Binary alloy on the three-layer fcc(100) film, with V₁, V₁′, V₁″, V₂″, ε_A and ε_B

The infinite three-layer fcc(100) film consists of the integer points (x, y, z) with x + y + z even and z = 0, 2 (type A) or 1 (type B), with metric R² = x² + y² + z². Each site has an occupation n = 0 or 1, and H = Σ V nᵢnⱼ, counting each pair once, with couplings labelled by symmetry class. A solute atom also costs ε_A on type A and ε_B on type B. A solute atom has n = 1, and a host atom n = 0.

class | R² | example | pairs per site
1 | 2 | (0,0,0) to (1,0,1), A–B | 8/3
1′ | 2 | (0,0,0) to (1,1,0), A–A | 4/3
1″ | 2 | (1,0,1) to (0,1,1), B–B | 2/3
2″ | 4 | (0,0,0) to (0,0,2), A–A, Δz = ±2 | 1/3

Bound the least energy per site E₀ at each concentration θ from 0 to 1, for (V₁, V₁′, V₁″, V₂″, ε_A, ε_B) = (3, −1, 2, 1, 0, 2), (12, 4, 6, 5, 0, 12), (10, 3, 6, 3, 4, 0), (4, 2, 1, −1, 1, 0) and (10, 11, 4, 3, 0, 0).

With spatial averages θ = ⟨n⟩ and P = ⟨nᵢnⱼ⟩, the energy per site is E = (8/3)V₁P₁ + (4/3)V₁′P₁′ + (2/3)V₁″P₁″ + (1/3)V₂″P₂″ + (2/3)ε_A θ_A + (1/3)ε_B θ_B. An inequality that holds in every state of a small cluster can be averaged over all the cluster's symmetry images. That makes it a linear constraint on these moments in any configuration, periodic or not. Below, a, b, c, … are the values on a cluster's sites, in order, and brackets give the classes of their pairs. Coexisting domains of two structures attain the chord between their points (θ, E). Kanamori's method proves a chord to be E₀ by writing E minus the chord as a sum of nonnegative terms. Overall θ = (2θ_A + θ_B)/3.

For (3, −1, 2, 1, 0, 2), E = (2/3)θ_B + 8P₁ − (4/3)P₁′ + (4/3)P₁″ + (1/3)P₂″. A search of periodic cells suggests these structures, with moments (θ_A, θ_B, P₁, P₁′, P₁″, P₂″):
I: the pure host; (0, 0, 0, 0, 0, 0); θ = 0, E = 0
II: solute atoms only at (0,0,2), with periods (1,1,0), (1,−1,0) (3-site cell); (1/2, 0, 0, 1/2, 0, 0); θ = 1/3, E = −2/3
III: solute atoms on type A and host atoms on type B; (1, 0, 0, 1, 0, 1); θ = 2/3, E = −1
IV: host atoms only where 2x + z ≡ 1 mod 4 (6-site cell); (1, 1/2, 1/2, 1, 0, 1); θ = 5/6, E = 10/3
V: the pure solute; (1, 1, 1, 1, 1, 1); θ = 1, E = 9

On the pair a (0,0,0), b (1,1,0) [types AA; in class 1′], L₁ = ⟨a(1−b)⟩ = θ_A − P₁′ ≥ 0.
Chord I–II is exact, as E + 2θ = (4/3)L₁ + (4/3)θ_B + 8P₁ + (4/3)P₁″ + (1/3)P₂″ ≥ 0.
On (0,0,0), (0,0,2) [types AA; in class 2″], L₂ = ⟨(1−a)(1−b)⟩ = 1 − 2θ_A + P₂″ ≥ 0.
Chord II–III is exact, as E − (−θ − 1/3) = (4/3)L₁ + (1/3)L₂ + θ_B + 8P₁ + (4/3)P₁″ ≥ 0.
On (0,0,0), (1,0,1) [types AB; in class 1], L₃ = ⟨(1−a)(1−b)⟩ = 1 − θ_A − θ_B + P₁ ≥ 0.
Chord III–IV is exact, as E − (26θ − 55/3) = (1/3)L₂ + 8L₃ + (26/3)(1 − θ_A) + (4/3)(1 − P₁′) + (4/3)P₁″ ≥ 0.
On (1,0,1), (0,1,1) [types BB; in class 1″], L₄ = ⟨(1−a)(1−b)⟩ = 1 − 2θ_B + P₁″ ≥ 0.
Chord IV–V is exact, as E − (34θ − 25) = (1/3)L₂ + 8L₃ + (4/3)L₄ + 14(1 − θ_A) + (4/3)(1 − P₁′) ≥ 0.

The formation energies E − 9θ are −11/3 (II), −7 (III) and −25/6 (IV). A linear program at fixed θ also bounds E₀, starting from the range that the one-site moments leave each term alone (Fréchet's inequalities). At the θ of II, III and IV these already give E₀ ≥ −2/3, −1 and 10/3, which they attain. The L add nothing there.

For (12, 4, 6, 5, 0, 12), E = 4θ_B + 32P₁ + (16/3)P₁′ + 4P₁″ + (5/3)P₂″. The candidates are:
I: θ = 0, E = 0
VI: solute atoms only where 2x + z ≡ 0 mod 4 (6-site cell); (1/2, 0, 0, 0, 0, 0); θ = 1/3, E = 0
III: θ = 2/3, E = 7
IV: θ = 5/6, E = 25
V: θ = 1, E = 47

Chord I–VI is exact, as E = 4θ_B + 32P₁ + (16/3)P₁′ + 4P₁″ + (5/3)P₂″ ≥ 0.
On the equilateral triangle a (0,0,0), b (1,1,0), c (1,0,1) [types AAB; ac, bc in class 1; ab in 1′], the integer N = a+b+c has ⟨N⟩ = 2θ_A + θ_B and ⟨N²⟩ = 2θ_A + θ_B + 4P₁ + 2P₁′, so (N−1)(N−2) ≥ 0 gives L₅ = 1 − 2θ_A − θ_B + 2P₁ + P₁′ ≥ 0.
Chord VI–III is exact, as E − (21θ − 7) = (5/3)L₂ + (16/3)L₅ + (7/3)θ_B + (64/3)P₁ + 4P₁″ ≥ 0.
On the sites of L₁, L₆ = ⟨(1−a)(1−b)⟩ = 1 − 2θ_A + P₁′ ≥ 0.
Chord III–IV is exact, as E − (108θ − 65) = (5/3)L₂ + 32L₃ + (16/3)L₆ + 26(1 − θ_A) + 4P₁″ ≥ 0.
Chord IV–V is exact, as E − (132θ − 85) = (5/3)L₂ + 32L₃ + 4L₄ + (16/3)L₆ + 42(1 − θ_A) ≥ 0.
The formation energies E − 47θ are −47/3 (VI), −73/3 (III) and −85/6 (IV).

For (10, 3, 6, 3, 4, 0), E = (8/3)θ_A + (80/3)P₁ + 4P₁′ + 4P₁″ + P₂″. The candidates are:
I: θ = 0, E = 0
VII: solute atoms only where 2x + z ≡ 1 mod 4 (6-site cell); (0, 1/2, 0, 0, 0, 0); θ = 1/6, E = 0
VI: θ = 1/3, E = 4/3
III: θ = 2/3, E = 23/3
IV: θ = 5/6, E = 21
V: θ = 1, E = 115/3

Chord I–VII is exact, as E = (8/3)θ_A + (80/3)P₁ + 4P₁′ + 4P₁″ + P₂″ ≥ 0.
On the regular tetrahedron a (0,0,0), b (1,1,0), c (1,0,1), d (0,1,1) [types AABB; ac, ad, bc, bd in 1; ab in 1′; cd in 1″], N = a+b+c+d has ⟨N⟩ = 2θ_A + 2θ_B and ⟨N²⟩ = 2θ_A + 2θ_B + 8P₁ + 2P₁′ + 2P₁″, so (N−1)(N−2) ≥ 0 gives L₇ = 1 − 2θ_A − 2θ_B + 4P₁ + P₁′ + P₁″ ≥ 0.
Chord VII–VI is exact, as E − (8θ − 4/3) = (4/3)L₇ + (64/3)P₁ + (8/3)P₁′ + (8/3)P₁″ + P₂″ ≥ 0.
Chord VI–III is exact, as E − (19θ − 5) = L₂ + (5/6)L₆ + (19/6)L₇ + 14P₁ + (5/6)P₁″ ≥ 0.
Chord III–IV is exact, as E − (80θ − 137/3) = L₂ + (80/3)L₃ + 4L₆ + 14(1 − θ_A) + 4P₁″ ≥ 0.
Chord IV–V is exact, as E − (104θ − 197/3) = L₂ + (80/3)L₃ + 4L₄ + 4L₆ + 30(1 − θ_A) ≥ 0.
The formation energies E − (115/3)θ are −115/18 (VII), −103/9 (VI), −161/9 (III) and −197/18 (IV).

For (4, 2, 1, −1, 1, 0), E = (2/3)θ_A + (32/3)P₁ + (8/3)P₁′ + (2/3)P₁″ − (1/3)P₂″. The candidates are:
I: θ = 0, E = 0
VII: θ = 1/6, E = 0
VIII: solute atoms only at (0,0,0), (0,0,2), with periods (2,0,0), (0,2,0) (6-site cell); (1/2, 0, 0, 0, 0, 1/2); θ = 1/3, E = 1/6
III: θ = 2/3, E = 3
IV: θ = 5/6, E = 25/3
V: θ = 1, E = 43/3

On the sites of L₂, L₈ = ⟨b(1−a)⟩ = θ_A − P₂″ ≥ 0.
Chord I–VII is exact, as E = (1/3)L₈ + (1/3)θ_A + (32/3)P₁ + (8/3)P₁′ + (2/3)P₁″ ≥ 0.
Chord VII–VIII is exact, as E − (θ − 1/6) = (1/6)L₇ + (1/3)L₈ + 10P₁ + (5/2)P₁′ + (1/2)P₁″ ≥ 0.
Chord VIII–III is exact, as E − ((17/2)θ − 8/3) = (3/2)L₅ + (1/2)L₆ + (2/3)L₇ + (1/3)L₈ + 5P₁ ≥ 0.
Chord III–IV is exact, as E − (32θ − 55/3) = (32/3)L₃ + (8/3)L₆ + (14/3)(1 − θ_A) + (2/3)P₁″ + (1/3)(1 − P₂″) ≥ 0.
Chord IV–V is exact, as E − (36θ − 65/3) = (32/3)L₃ + (2/3)L₄ + (8/3)L₆ + (22/3)(1 − θ_A) + (1/3)(1 − P₂″) ≥ 0.
The formation energies E − (43/3)θ are −43/18 (VII), −83/18 (VIII), −59/9 (III) and −65/18 (IV).

For (10, 11, 4, 3, 0, 0), E = (80/3)P₁ + (44/3)P₁′ + (8/3)P₁″ + P₂″. The candidates are:
I: θ = 0, E = 0
VI: θ = 1/3, E = 0
IX: solute atoms only where 2x + z ≡ 0, 3 mod 4 (6-site cell); (1/2, 1/2, 1/4, 0, 0, 0); θ = 1/2, E = 20/3
III: θ = 2/3, E = 47/3
IV: θ = 5/6, E = 29
V: θ = 1, E = 45

Chord I–VI is exact, as E = (80/3)P₁ + (44/3)P₁′ + (8/3)P₁″ + P₂″ ≥ 0.
Chord VI–IX is exact, as E − (40θ − 40/3) = L₂ + 8L₅ + (5/3)L₆ + (8/3)L₇ + (7/3)P₁′ ≥ 0.
On the sites of L₇, N = a+b+c+d has ⟨N⟩ = 2θ_A + 2θ_B and ⟨N²⟩ = 2θ_A + 2θ_B + 8P₁ + 2P₁′ + 2P₁″, so (N−2)(N−3) ≥ 0 gives L₉ = 3 − 4θ_A − 4θ_B + 4P₁ + P₁′ + P₁″ ≥ 0.
Chord IX–III is exact, as E − (54θ − 61/3) = L₂ + (26/3)L₅ + (11/3)L₆ + (7/3)L₉ + (1/3)P₁″ ≥ 0.
Chord III–IV is exact, as E − (80θ − 113/3) = L₂ + 16L₃ + 12L₆ + (8/3)L₉ + (2/3)(1 − θ_A) ≥ 0.
Chord IV–V is exact, as E − (96θ − 51) = L₂ + (80/3)L₃ + (8/3)L₄ + (44/3)L₆ + 6(1 − θ_A) ≥ 0.
The formation energies E − 45θ are −15 (VI), −95/6 (IX), −43/3 (III) and −17/2 (IV).

The searches whose results were kept took under 0.01 s, with candidate clusters and inequalities already listed.